Using the spin of an open shell in a 2-RDM bound: 7 electrons in 6 orbitals of the radical cation of vinyl chloride with its C2–Cl bond stretched to 2.50 Å

C₂H₃Cl⁺, the radical cation of vinyl chloride (SMILES C=CCl, with its heavy atoms numbered from the left), with its C2–Cl bond stretched from 1.67 to 2.50 Å. It lies in the xy plane. Bond lengths in Å: C1–C2 1.37. We keep 7 electrons in 6 atom-centred combinations of ROHF/6-31G* orbitals of the doublet, and freeze the other 24. They are 1 = sp(C2→Cl), 2 = p(Cl→C2), 3 = pz(Cl), 4 = p(Cl), 5 = pz(C1), 6 = pz(C2).

H = Σ h_pq E_pq + ½ Σ (pq|rs)(E_pq E_rs − δ_qr E_ps), where E_pq = a_p†a_q + b_p†b_q, and a and b annihilate up and down electrons. Our bounds are for this finite model, defined by these rounded integrals, with h_pq = h_qp, (pq|rs) = (qp|rs) = (rs|pq) and all others zero. All energies are in millihartree.
h11 = −2445, h22 = −3021, h33 = −2972, h44 = −2972, h55 = −1685, h66 = −2176, h12 = −96, h14 = −3, h24 = −3, h35 = −1, h36 = −14, h56 = −130
(11|11) = 660, (11|22) = 282, (11|33) = 237, (11|44) = 237, (11|55) = 307, (11|66) = 556, (22|22) = 534, (22|33) = 473, (22|44) = 473, (22|55) = 168, (22|66) = 230, (33|33) = 537, (33|44) = 477, (33|55) = 150, (33|66) = 200, (44|44) = 536, (44|55) = 151, (44|66) = 200, (55|55) = 621, (55|66) = 334, (66|66) = 627
(12|12) = 7, (13|13) = 1, (14|14) = 1, (15|15) = 2, (16|16) = 45, (23|23) = 31, (24|24) = 31, (26|26) = 1, (34|34) = 30, (56|56) = 6
(11|12) = −2, (11|24) = 1, (11|36) = −1, (11|56) = −10, (22|14) = 1, (22|35) = 1, (22|56) = −2, (33|12) = −5, (33|35) = 1, (33|36) = −2, (33|56) = −1, (44|12) = −4, (44|35) = 1, (44|36) = −1, (44|56) = −1, (55|12) = −4, (55|14) = 3, (55|24) = 3, (55|36) = −2, (55|56) = −6, (66|12) = −8, (66|36) = −5, (66|56) = −6
(12|36) = 1, (12|56) = 1, (13|16) = 2, (13|23) = −1, (14|24) = −1, (15|16) = −4, (16|23) = 4, (16|25) = 1, (23|26) = 1

How cheaply can we narrow the window on the energy E of the lowest doublet, and how much comes from its spin alone? The variational 2-RDM (two-electron reduced density matrix) lower bound, or bootstrap, is a semidefinite program. Its unknowns are the one- and two-body moments (expectation values), and it minimizes ⟨H⟩ under conditions that the true state meets. The moments that it finds, the minimizer, need not be those of any state. They can be taken real, and averaged over spin rotations and the changes of orbitals' signs that leave H unchanged. For an open shell, averaging over rotations makes the program smaller but the bound weaker. We start with the sum rules ⟨N⟩ = 7, ⟨E_pq N⟩ = 7⟨E_pq⟩ and ⟨S²⟩ = ¾, and with ⟨O†O⟩ ≥ 0 for every O that removes two electrons (the P condition), adds two (Q) or moves one (G). Our plan from the start is to take the state with Sz = S in place of the average over rotations. In the first step we compare that with some cheap conditions, and then we set a target for the gap. At each later step we try further conditions, going on to larger ones, up to a limit, if none gains much. We shortlist them by their results, and from that list keep the cheapest that meets the target, or else the cheapest that gains at least two thirds as much as the best.

For orbital 1, say, α1 = a1†a1, β1 = b1†b1, α1′ = 1 − α1, n1 = E11, m1 = 2 − n1, q1 = n1 − 1, S1 is its spin, and s1 projects on single occupation. A configuration lists the number of electrons in each orbital. The upper bound comes from a trial state, here the lowest doublet eigenvector, at −12262.13. Its main configurations, with their weights rounded down, are 112201 35.0%, 112210 32.5%, 202210 7.0%, 022201 5.6%, 202201 4.6%, 021211 4.0%. Numbers are computed in floating point unless they are called proved. Proved bounds are rounded outwards. Unproved energies and gains can be off by 1 in their last digit, as we round them so that they add up. Working uses the printed numbers, an expectation value given without working uses the unrounded moments, and a 0 may be a small number rounded.

Step 1. P, Q and G give −12271.19, which leaves a gap of 9.06. We show a few of the moments, rounded, in units of 10⁻⁴. We mostly pick ones that differ a lot from the trial state's, or that a test below depends on.
moment | meaning | trial state | minimizer
m3 | holes in pz(Cl) | 1168 | 2436
s2 | p(Cl→C2) singly occupied | 7252 | 6900
q5q6 | excess electrons in pz(C1) times excess electrons in pz(C2) | −405 | −751
S1·S6 | spin correlation of sp(C2→Cl) and pz(C2) | 392 | 690
S2·S3 | spin correlation of p(Cl→C2) and pz(Cl) | 32 | 162
S5·S6 | spin correlation of pz(C1) and pz(C2) | −489 | −1190
E65 | an electron from pz(C1) to pz(C2) | 5346 | 5762
Against the trial state, the minimizer changes the terms of H that move no electrons by −0.5. Among the others, it saves most on moving an electron from pz(C1) to pz(C2) (−12.1).

In this step we search separately for inequalities that involve the total spin, and reserve up to two numbered tests for them, even if other kinds of test promise more. To find the other numbered tests, we scan thousands of simple inequalities and equations at the minimizer, and pick a few that it breaks, favouring short ones with a large estimated gain.

(1) Let T = S1 + S2, the spin of sp(C2→Cl) and p(Cl→C2), and R = S − T. They must couple to spin ½, so T·S = ½(S² + T² − R²) is 0 if T² = 0, and otherwise has these ranges: T² = ¾, −¼ to ¾; T² = 2, −½ to 1. So T² − T·S ≥ 0.
⟨T·R⟩ = ⟨S1·S3 + S1·S4 + S1·S5 + S1·S6 + S2·S3 + S2·S4 + S2·S5 + S2·S6⟩ = −169 + (−2) + 177 + 690 + 162 + 1 + (−68) + (−621) = 170
With T·S = T² + T·R, ⟨T² − T·S⟩ = ⟨−T·R⟩ = −170, which is impossible. The trial state gives 82. Mixing in 170/252 ≈ 67% of the trial state would repair it, so alone it can close at most that much of the gap.

(2) The spin of sp(C2→Cl) can couple to p(Cl→C2) only while that holds one electron, and S1·S2 is −¾ in a singlet and ¼ in a triplet. So S1·S2 ≥ −¾ s2.
⟨¾ s2 + S1·S2⟩ = ¾(6900) + (−5197) = −22, which is impossible. The trial state gives 79.

(3) X = −q5 − q6, or 2 less the electrons in pz(C1) and pz(C2), takes integer values, so X² ≥ X.
⟨X⟩ = ⟨−q5 − q6⟩ = −(−4345) − (−3247) = 7592
⟨X²⟩ = ⟨2 − s5 − s6 + 2 q5q6⟩ = 20000 − 5481 − 5617 + 2(−751) = 7400
⟨½X(X − 1)⟩ = ½(7400) − ½(7592) = −96, which is impossible. The trial state gives 6.1.

Erdahl's T1 condition is ⟨O†O + OO†⟩ ≥ 0 for any sum O of products of three annihilators. The three-body terms cancel. T2 is like T1, but for products of a creator followed by two annihilators. T2′ extends T2 by letting each of its two squares add its own single annihilators, on any of the same orbitals, to O. Braces limit O to some orbitals. Doublet or quartet limits O to that spin. We can ask that a few orbitals have a positive reduced density matrix, with only the electron numbers and spins that the other orbitals can complete. Its higher moments are new unknowns, shared with any other condition on those orbitals.
A condition's cost is its number of Lagrange multipliers: one for an equation or inequality, and r(r + 1)/2 for each spin block with r rows, which makes 2034 for P, Q and G. Its least eigenvalue is that of its matrix at the current minimizer, in the moments' units, with a row for each distinct product of operators. Its gain is the rise in the bound when we add it and solve again. A density matrix has a row for each allowed state. Higher moments are chosen to make the least eigenvalue as large as possible, even where kept conditions share them.
Instead of averaging over rotations, we can take the member |ψ⟩ of the multiplet with Sz = S. Its up and down moments are then separate unknowns, the sum rules say that N↑ − 4, N↓ − 3 and S₊ = Σ a_p†b_p annihilate it, and each block has one change in Sz instead of one spin.
To search for good orbitals for a type of condition, we estimate the gains of many choices, solve with up to three of the most promising, and list the best. Other candidates may just take the orbitals of a numbered test. In all we solve with 13 conditions, and list 9.
condition | cost | least eigenvalue | gain
(1) alone | 1 | – | 0.21
(1) for every choice of orbitals | 15 | – | 0.21
density matrix of {1,2} | 15 | −8.3 | 0.30
density matrix of {5,6} | 15 | −27 | 1.22
(3) for every choice of orbitals | 15 | – | 0.62
quartet T1 | 210 | −72 | 0.76
T1 on {1,2,5,6} | 220 | −222 | 2.86
T2′ on {1,2,6} | 606 | −170 | 0.90
P, Q and G for Sz = S | 5772 | – | 4.67
Taking Sz = S gains most in this table, but we put a low cap on the others' cost. Adding all of T1 instead would gain 4.44 at a cost of 2695. As planned, we take Sz = S from now on, and the gap falls to 4.39. We set a target of 0.5.

Step 2.
moment | meaning | trial state | minimizer
q5q6 | excess electrons in pz(C1) times excess electrons in pz(C2) | −405 | −684
α3 − β3 | spin density of pz(Cl) | 1059 | 1799
α6 − β6 | spin density of pz(C2) | 4260 | 3742
S5·S6 | spin correlation of pz(C1) and pz(C2) | −489 | −918
E65 | an electron from pz(C1) to pz(C2) | 5346 | 5629

(4) X = α4′ + α5 + β5 + α6 + β6 − 1 takes integer values, so X(X − 1) ≥ 0.
⟨½X(X − 1)⟩ = ⟨1 − α4′ − α5 − β5 − α6 − β6 + α4′α5 + α4′β5 + α4′α6 + α4′β6 + α5β5 + α5α6 + β5α6 + α5β6 + β5β6 + α6β6⟩ = 10000 − 28 − 4870 − 642 − 5118 − 1375 + 18 + 5 + 10 + 0 + 93 + 50 + 498 + 773 + 1 + 527 = −58, which is impossible. The trial state gives 6.2.

(5) This tests the amplitude for moving an electron from pz(C1) to pz(C2) with the T1 operators u = a5b5a6 and v = a5a6b6, writing (u,v) for ⟨u†v + vu†⟩.
(u,u) = ⟨α5β5α6 + α5′β5′α6′⟩ = ⟨1 − α5 − β5 − α6 + α5β5 + α5α6 + β5α6⟩ = 10000 − 4870 − 642 − 5118 + 93 + 50 + 498 = 11
(v,v) = ⟨α5α6β6 + α5′α6′β6′⟩ = ⟨1 − α5 − α6 − β6 + α5α6 + α5β6 + α6β6⟩ = 10000 − 4870 − 5118 − 1375 + 50 + 773 + 527 = −13, which is already impossible
(u,v) = ⟨b6†b5 − b6†b5α5 − b6†b5α6⟩ = 837 − 267 − 506 = 64
For O = u − v, (O,O) = 11 + (−13) − 2(64) = −130, which is impossible. The trial state gives 21.1.

Three sets in braces give the orbitals for each of O's three factors. Spin-resolved P, Q and G count only the part of O|ψ⟩ whose spin equals its Sz = M ≥ 0. With O′ = [S₊, O] and O″ = [S₊, O′], its squared norm is ⟨O†O⟩ − ⟨O′†O′⟩/(2M + 2) + ⟨O″†O″⟩/(2(2M + 2)(2M + 3)). The quadrupole sum rules say that all two-body operators of spin 2 have zero expectation in a doublet.
We solve with 15 conditions, and list 12.
condition | cost | least eigenvalue | gain
(4) alone | 1 | – | 0.39
T1 on {5,6} | 6 | −66 | 0.51
(5) for every choice of orbitals | 15 | – | 0.49
T1 on {1,5,6} | 92 | −77 | 0.76
quadrupole sum rules | 120 | – | 0.17
T2 on {3,5,6}†{1}{1,2} | 168 | −107 | 0.40
density matrix of {4,5,6} | 218 | – | 0.53
density matrix of {1,2,6} | 218 | – | 0.62
T1 on {2,6}{5,6}{1,2,5} | 400 | −82 | 0.96
spin-resolved P | 786 | −29 | 0.04
spin-resolved Q | 786 | −14 | 0.08
spin-resolved G | 3294 | −63 | 0.59
We keep T1 on {1,5,6}, and the gap falls to 3.63.

Step 3.
moment | meaning | trial state | minimizer
m3 | holes in pz(Cl) | 1168 | 1906
α3 − β3 | spin density of pz(Cl) | 1059 | 1760
α6 − β6 | spin density of pz(C2) | 4260 | 3750
S5·S6 | spin correlation of pz(C1) and pz(C2) | −489 | −881
E65 | an electron from pz(C1) to pz(C2) | 5346 | 5619

(6) This tests the amplitude for moving two electrons from sp(C2→Cl) and pz(Cl) to p(Cl→C2) and pz(C2) with the T1 operators u = b1a5a6, v = b2a5a6, w = a1a5b6 and x = b1a3a5.
(u,u) = ⟨β1α5α6 + β1′α5′α6′⟩ = ⟨1 − β1 − α5 − α6 + β1α5 + β1α6 + α5α6⟩ = 49
(v,v) = ⟨β2α5α6 + β2′α5′α6′⟩ = ⟨1 − β2 − α5 − α6 + β2α5 + β2α6 + α5α6⟩ = 70
(w,w) = ⟨α1α5β6 + α1′α5′β6′⟩ = ⟨1 − α1 − α5 − β6 + α1α5 + α1β6 + α5β6⟩ = 2281
(x,x) = ⟨β1α3α5 + β1′α3′α5′⟩ = ⟨α3′ − β1α3′ + β1α5 − α3′α5⟩ = 2407
(u,v) = ⟨−b2†b1 + b2†b1α5 + b2†b1α6⟩ = 4
(u,w) = ⟨−a1†b6†b1a6⟩ = 282
(u,x) = ⟨a6†a3 − a6†a3β1 − a6†a3α5⟩ = −172
(v,w) = ⟨−a6†b2†b6a1⟩ = 183
(v,x) = ⟨−a6†b2†b1a3⟩ = −281
(w,x) = ⟨a1†b6†b1a3⟩ = −75
For O = 6u + 5v − w + x, (O,O) = 36(49) + 25(70) + 2281 + 2407 + 60(4) − 12(282) + 12(−172) − 10(183) + 10(−281) − 2(−75) = −1496, which is impossible. The trial state gives 799. So alone it can close at most 1496/2295 ≈ 65% of the gap.

(7) In a doublet, the spins of pz(C1) and pz(C2) are correlated equally along every axis, since 3 S5z S6z − S5·S6 has spin 2, which can't couple ½ to ½.
⟨3 S5z S6z − S5·S6⟩ = ⟨½ α5α6 − ½ β5α6 − ½ α5β6 + a5†b6†b5a6 + ½ β5β6⟩ = ½(50) − ½(459) − ½(778) + 584 + ½(0) = −9.5, which is impossible.

We solve with 14 conditions, and list 11.
condition | cost | least eigenvalue | gain
(6) alone | 1 | – | 0.08
T1 on {1,2,6} | 92 | −15 | 0.06
T2 on {3,6}†{1,2}{1,2} | 116 | −78 | 0.17
quadrupole sum rules | 120 | – | 0.15
T1 on {5}{1,2}{3,6} | 176 | −39 | 0.16
density matrix of {1,2,6} | 218 | – | 0.51
T1 on {2,6}{5,6}{1,2,5} | 400 | −27 | 0.23
T1 on {1,2,5,6} | 620 | −94 | 0.81
spin-resolved P | 786 | −27 | 0.05
spin-resolved Q | 786 | −12 | 0.04
spin-resolved G | 3294 | −59 | 0.34
We keep T1 on {1,2,5,6}, and the gap falls to 2.82.

Step 4.
moment | meaning | trial state | minimizer
m3 | holes in pz(Cl) | 1168 | 1802
q1 | excess electrons in sp(C2→Cl) | −351 | −584
α3 − β3 | spin density of pz(Cl) | 1059 | 1644
α6 − β6 | spin density of pz(C2) | 4260 | 3808
E65 | an electron from pz(C1) to pz(C2) | 5346 | 5549
Against the trial state, the minimizer changes the terms of H that move no electrons by +3.34. Among the others, it saves most on moving an electron from pz(C1) to pz(C2) (−6.20).

(8) In a doublet, the spins of sp(C2→Cl) and pz(C1) are correlated equally along every axis, since S1·S5 − 3 S1z S5z has spin 2, which can't couple ½ to ½.
⟨S1·S5 − 3 S1z S5z⟩ = ⟨−½ α1α5 + ½ β1α5 + ½ α1β5 − a1†b5†b1a5 − ½ β1β5⟩ = −½(2549) + ½(2392) + ½(133) − (−35) − ½(126) = −40, which is impossible.

(9) This tests the amplitude for moving two electrons from pz(Cl) and pz(C2) to sp(C2→Cl) and p(Cl→C2) with the T1 operators u = b1b2a4 and v = b3a4b6.
(u,u) = ⟨β1β2α4 + β1′β2′α4′⟩ = ⟨α4′ + β1β2 − β1α4′ − β2α4′⟩ = 20 + 6 − 11 − 20 = −5, which is already impossible
(v,v) = ⟨β3α4β6 + β3′α4′β6′⟩ = ⟨β6 + β3′α4′ − β3′β6 − α4′β6⟩ = 1282 + 0 − 1235 − 0 = 47
(u,v) = ⟨−b1†b2†b6b3⟩ = −16
For O = 4u + v, (O,O) = 16(−5) + 47 + 8(−16) = −161, which is impossible. The trial state gives 77.

We solve with 18 conditions, and list 12. From a long list like this one we also drop some at random, but never the best of all.
condition | cost | least eigenvalue | gain
quadrupole sum rules | 120 | – | 0.22
T1 on {4}{1,3}{2,6} | 176 | −10 | 0.02
density matrix of {1,2,6} | 218 | – | 0.23
T2 on {3,5,6}†{1,2}{1,2} | 252 | −92 | 0.19
T1 on {1,2}{5,6}{3,5,6} | 548 | −41 | 0.29
spin-resolved P | 786 | −21 | 0.08
spin-resolved Q | 786 | −14 | 0.04
density matrices of {1,2,3}, {1,2,6}, {1,5,6} and {3,5,6} | 872 | – | 0.63
T2 on {1,2,3,5,6}†{1}{1,2,3} | 1370 | −95 | 0.21
T1 on {1,2,3,5,6} | 2660 | −88 | 0.76
T2′ on {1,2,3,6}†{1,2}{1,2,3} | 2912 | −75 | 0.18
spin-resolved G | 3294 | −42 | 0.25
The last addition has raised the gain of the quadrupole sum rules from 0.15 to 0.22. We keep the density matrices of {1,2,3}, {1,2,6}, {1,5,6} and {3,5,6}, and the gap falls to 2.19.

Step 5.
moment | meaning | trial state | minimizer
m3 | holes in pz(Cl) | 1168 | 1636
α3 − β3 | spin density of pz(Cl) | 1059 | 1496
α6 − β6 | spin density of pz(C2) | 4260 | 3901
S5·S6 | spin correlation of pz(C1) and pz(C2) | −489 | −761
E65 | an electron from pz(C1) to pz(C2) | 5346 | 5518

(10) In a doublet, the spins of p(Cl→C2) and p(Cl) are correlated equally along every axis, since S2·S4 − 3 S2z S4z has spin 2, which can't couple ½ to ½.
⟨S2·S4 − 3 S2z S4z⟩ = ⟨½ α2α4′ − ½ β2α4′ − ½ α2β4′ − a2†b4†b2a4 + ½ β2β4′⟩ = ½(14) − ½(13) − ½(92) − 0 + ½(67) = −12, which is impossible.

We solve with 13 conditions, and list 12.
condition | cost | least eigenvalue | gain
quadrupole sum rules | 120 | – | 0.22
density matrix of {4,5,6} | 218 | – | 0.03
T1 on {1,2}{3,5,6}{3,5,6} | 642 | −41 | 0.20
spin-resolved P | 786 | −12 | 0.03
spin-resolved Q | 786 | −13 | 0.02
T1 on {1,2,3,5,6} | 2660 | −43 | 0.43
spin-resolved G | 3294 | −31 | 0.15
T2 on {1,2,3,5,6}†{1,2,6}{1,2,6} | 3900 | −30 | 0.09
T2 on {1,2,3,6}†{1,2,3}{1,2,3,6} | 7740 | −35 | 0.16
all of T1 | 8610 | −46 | 0.52
T2′ on {1,2,5,6} | 9912 | −53 | 1.21
T2′ on {1,2,4,5,6}†{1,2,6}{1,5,6} | 13140 | −34 | 1.13
We keep T2′ on {1,2,5,6}, and the gap falls to 0.98.

Step 6.
moment | meaning | trial state | minimizer
m3 | holes in pz(Cl) | 1168 | 1359
α3 − β3 | spin density of pz(Cl) | 1059 | 1209
α6 − β6 | spin density of pz(C2) | 4260 | 4097
S5·S6 | spin correlation of pz(C1) and pz(C2) | −489 | −596
E65 | an electron from pz(C1) to pz(C2) | 5346 | 5394

(11) In a doublet, the spins of sp(C2→Cl) and pz(C2) are correlated equally along every axis, since 3 S1z S6z − S1·S6 has spin 2, which can't couple ½ to ½.
⟨3 S1z S6z − S1·S6⟩ = ⟨½ α1α6 − ½ β1α6 − ½ α1β6 + a1†b6†b1a6 + ½ β1β6⟩ = ½(2513) − ½(2066) − ½(235) + (−265) + ½(226) = −46, which is impossible.

We solve with 11 conditions, and list 9.
condition | cost | least eigenvalue | gain
quadrupole sum rules | 120 | – | 0.13
density matrix of {1,2,4} | 218 | – | 0.00
spin-resolved P | 786 | −10 | 0.01
spin-resolved Q | 786 | −12 | 0.01
T1 on {1,2,3,5,6} | 2660 | −25 | 0.19
spin-resolved G | 3294 | −32 | 0.12
all of T1 | 8610 | −30 | 0.25
T2′ on {1,2,4,5,6}†{1,2,6}{1,5,6} | 13140 | −1.4 | 0.00
T2 on {1,2,3,5,6}†{1,3,5,6}{1,2,3,5,6} | 31620 | −57 | 0.44
The last addition has cut the gain of T2′ on {1,2,4,5,6}†{1,2,6}{1,5,6} from 1.13 to 0.00. We keep T2 on {1,2,3,5,6}†{1,3,5,6}{1,2,3,5,6}, and the gap falls to 0.54.

We stop here, at our limit of six steps.

The bound falls short of the target. All three spin-resolved conditions and the quadrupole sum rules, in place of our additions, would leave 3.49. Leaving out each addition in turn would lose 0.00, 0.03, 0.09, 0.33 and 0.44. For comparison, P, Q and G for Sz = S would leave 1.93 with all of T1 at a cost of 8610, or 0.24 with all of T2′ at a cost of 109632.

For the conditions that we kept, the Lagrange multipliers write H as a constant plus terms with nonnegative expectation values (a sum-of-squares certificate, too long to print). Rounding them and the trial state, checking in exact arithmetic and rounding the result outwards proves −12262.67 ≤ E ≤ −12262.13.
Evaluating the certificate in the trial state shows where the remaining gap is, rounded so as to add up: 0.02 in P, 0.03 in Q, 0.12 in G, 0.07 in T1 on {1,2,5,6}, 0.02 in the density matrices of {1,2,3}, {1,2,6}, {1,5,6} and {3,5,6}, 0.12 in T2′ on {1,2,5,6} and 0.16 in T2 on {1,2,3,5,6}†{1,3,5,6}{1,2,3,5,6}. The other condition has under 0.01.